Three spins coupled to one boson mode

X and Z are Pauli matrices, a string is a product of them, and a annihilates a boson. Enclose the lowest eigenvalue E₀ of
  (a) H = −2Z₁Z₃ + Z₂Z₃ − X₁ − 3X₂ − 3X₃ + a†a + (a + a†)(Z₁ + 2Z₂ + 2Z₃)
  (b) H = −Z₁Z₃ + Z₂Z₃ − X₁ − 3X₂ − 2X₃ + a†a + (a + a†)(Z₁ + Z₂ + Z₃)
  (c) H = −2Z₁Z₃ − Z₂Z₃ − 3X₁ − 2X₂ − 2X₃ + a†a + (a + a†)(Z₁ + Z₂ + Z₃)
  (d) H = −Z₁Z₃ − Z₂Z₃ − 3X₁ − X₂ − 3X₃ + a†a + (a + a†)(Z₁ + Z₂ + Z₃)

Bounds are rounded outwards (lower ones down, upper ones up). Percentages come from the rounded numbers as printed.

(a) A mode of frequency ω that couples to a spin operator Q has ωa†a + (a + a†)Q = ω(a + Q/ω)†(a + Q/ω) − Q²/ω. The first term is nonnegative, and is dropped. Here Q²/ω is
  (Z₁ + 2Z₂ + 2Z₃)²/1 = 9 + 4Z₁Z₂ + 4Z₁Z₃ + 8Z₂Z₃, for a
so H ≥ −9 + K, with K = −6Z₁Z₃ − 7Z₂Z₃ − X₁ − 3X₂ − 3X₃ − 4Z₁Z₂. On any set of mutually anticommuting strings P, Σ⟨P⟩² ≤ 1, because the operator Σ⟨P⟩P has the mean Σ⟨P⟩² and squares to that same number. These inequalities can be added with weights. The weighted sets
  2 × {X₁, Z₁Z₂}
  1 × {X₂, Z₁Z₂}
  4 × {Z₁Z₃, X₃}
  4 × {Z₂Z₃, X₂}
  1 × {Z₂Z₃, X₃}
add up to 4⟨Z₁Z₃⟩² + 5⟨Z₂Z₃⟩² + 2⟨X₁⟩² + 5⟨X₂⟩² + 5⟨X₃⟩² + 3⟨Z₁Z₂⟩² ≤ 12. By Cauchy–Schwarz, with each squared coupling divided by its coefficient in that sum,
  ⟨K⟩² ≤ 12·(36/4 + 49/5 + 1/2 + 9/5 + 9/5 + 16/3) = 1694/5,
so E₀ ≥ −9 − 11√70/5 ≥ −27.4066.

For an upper bound, give the spins (⟨Z⟩, ⟨X⟩) = (1, 0), (0.96, 0.28), (0.96, 0.28), so that ⟨Q⟩ is 4.84 for a. A coherent state with a = −⟨Q⟩/ω adds −⟨Q⟩²/ω, and ⟨H⟩ = −2·0.96 + 0.96·0.96 − 3·0.28 − 3·0.28 − 23.4256 = −26.104.

Hence −27.4066 ≤ E₀ ≤ −26.104, a gap of 5.0% of the trial energy's depth below the mean over all spin states with no bosons (at 0). Numerically (uncertified) E₀ ≈ −26.4974, so the lower bound has 70% of the slack.

(b) Here Q²/ω is
  (Z₁ + Z₂ + Z₃)²/1 = 3 + 2Z₁Z₂ + 2Z₁Z₃ + 2Z₂Z₃, for a
so H ≥ −3 + K, with K = −3Z₁Z₃ − Z₂Z₃ − X₁ − 3X₂ − 2X₃ − 2Z₁Z₂. The weighted sets
  2 × {X₂, Z₁Z₂}
  1 × {Z₁Z₃, X₁}
  2 × {Z₁Z₃, X₃}
  1 × {Z₂Z₃, X₂}
add up to 3⟨Z₁Z₃⟩² + ⟨Z₂Z₃⟩² + ⟨X₁⟩² + 3⟨X₂⟩² + 2⟨X₃⟩² + 2⟨Z₁Z₂⟩² ≤ 6. By Cauchy–Schwarz,
  ⟨K⟩² ≤ 6·(9/3 + 1 + 1 + 9/3 + 4/2 + 4/2) = 72,
so E₀ ≥ −3 − 6√2 ≥ −11.4853.

For an upper bound, give the spins (⟨Z⟩, ⟨X⟩) = (−0.96, 0.28), (−0.8, 0.6), (−0.96, 0.28), so that ⟨Q⟩ is −2.72 for a. Then ⟨H⟩ = −(−0.96)·(−0.96) + (−0.8)·(−0.96) − 0.28 − 3·0.6 − 2·0.28 − 7.3984 = −10.192.

Hence −11.4853 ≤ E₀ ≤ −10.192, a gap of 13% of the trial energy's depth below the mean over all spin states with no bosons (at 0). Numerically E₀ ≈ −10.3061, so the lower bound has 91% of the slack.

(c) Here Q²/ω is
  (Z₁ + Z₂ + Z₃)²/1 = 3 + 2Z₁Z₂ + 2Z₁Z₃ + 2Z₂Z₃, for a
so H ≥ −3 + K, with K = −4Z₁Z₃ − 3Z₂Z₃ − 3X₁ − 2X₂ − 2X₃ − 2Z₁Z₂. The weighted sets
  4 × {X₁, Z₁Z₂}
  4 × {Z₁Z₃, X₁}
  4 × {Z₁Z₃, X₃}
  5 × {Z₂Z₃, X₂}
  1 × {Z₂Z₃, X₃}
add up to 8⟨Z₁Z₃⟩² + 6⟨Z₂Z₃⟩² + 8⟨X₁⟩² + 5⟨X₂⟩² + 5⟨X₃⟩² + 4⟨Z₁Z₂⟩² ≤ 18. By Cauchy–Schwarz,
  ⟨K⟩² ≤ 18·(16/8 + 9/6 + 9/8 + 4/5 + 4/5 + 4/4) = 2601/20,
so E₀ ≥ −3 − 51√5/10 ≥ −14.4040.

For an upper bound, give the spins (⟨Z⟩, ⟨X⟩) = (−0.96, 0.28), (−0.96, 0.28), (−0.96, 0.28), so that ⟨Q⟩ is −2.88 for a. Then ⟨H⟩ = −2·(−0.96)·(−0.96) − (−0.96)·(−0.96) − 3·0.28 − 2·0.28 − 2·0.28 − 8.2944 = −13.0192.

Hence −14.4040 ≤ E₀ ≤ −13.0192, a gap of 11% of the trial energy's depth below the mean over all spin states with no bosons (at 0). Numerically E₀ ≈ −13.0839, so the lower bound has 95% of the slack.

(d) Here Q²/ω is
  (Z₁ + Z₂ + Z₃)²/1 = 3 + 2Z₁Z₂ + 2Z₁Z₃ + 2Z₂Z₃, for a
so H ≥ −3 + K, with K = −3Z₁Z₃ − 3Z₂Z₃ − 3X₁ − X₂ − 3X₃ − 2Z₁Z₂. The weighted sets
  4 × {X₁, Z₁Z₂}
  3 × {Z₁Z₃, X₁}
  3 × {Z₁Z₃, X₃}
  2 × {Z₂Z₃, X₂}
  4 × {Z₂Z₃, X₃}
add up to 6⟨Z₁Z₃⟩² + 6⟨Z₂Z₃⟩² + 7⟨X₁⟩² + 2⟨X₂⟩² + 7⟨X₃⟩² + 4⟨Z₁Z₂⟩² ≤ 16. By Cauchy–Schwarz,
  ⟨K⟩² ≤ 16·(9/6 + 9/6 + 9/7 + 1/2 + 9/7 + 4/4) = 792/7,
so E₀ ≥ −13.6369.

For an upper bound, give the spins (⟨Z⟩, ⟨X⟩) = (0.96, 0.28), (0.96, 0.28), (0.96, 0.28), so that ⟨Q⟩ is 2.88 for a. Then ⟨H⟩ = −0.96·0.96 − 0.96·0.96 − 3·0.28 − 0.28 − 3·0.28 − 8.2944 = −12.0976.

Hence −13.6369 ≤ E₀ ≤ −12.0976, a gap of 13% of the trial energy's depth below the mean over all spin states with no bosons (at 0). Numerically E₀ ≈ −12.2877, so the lower bound has 88% of the slack.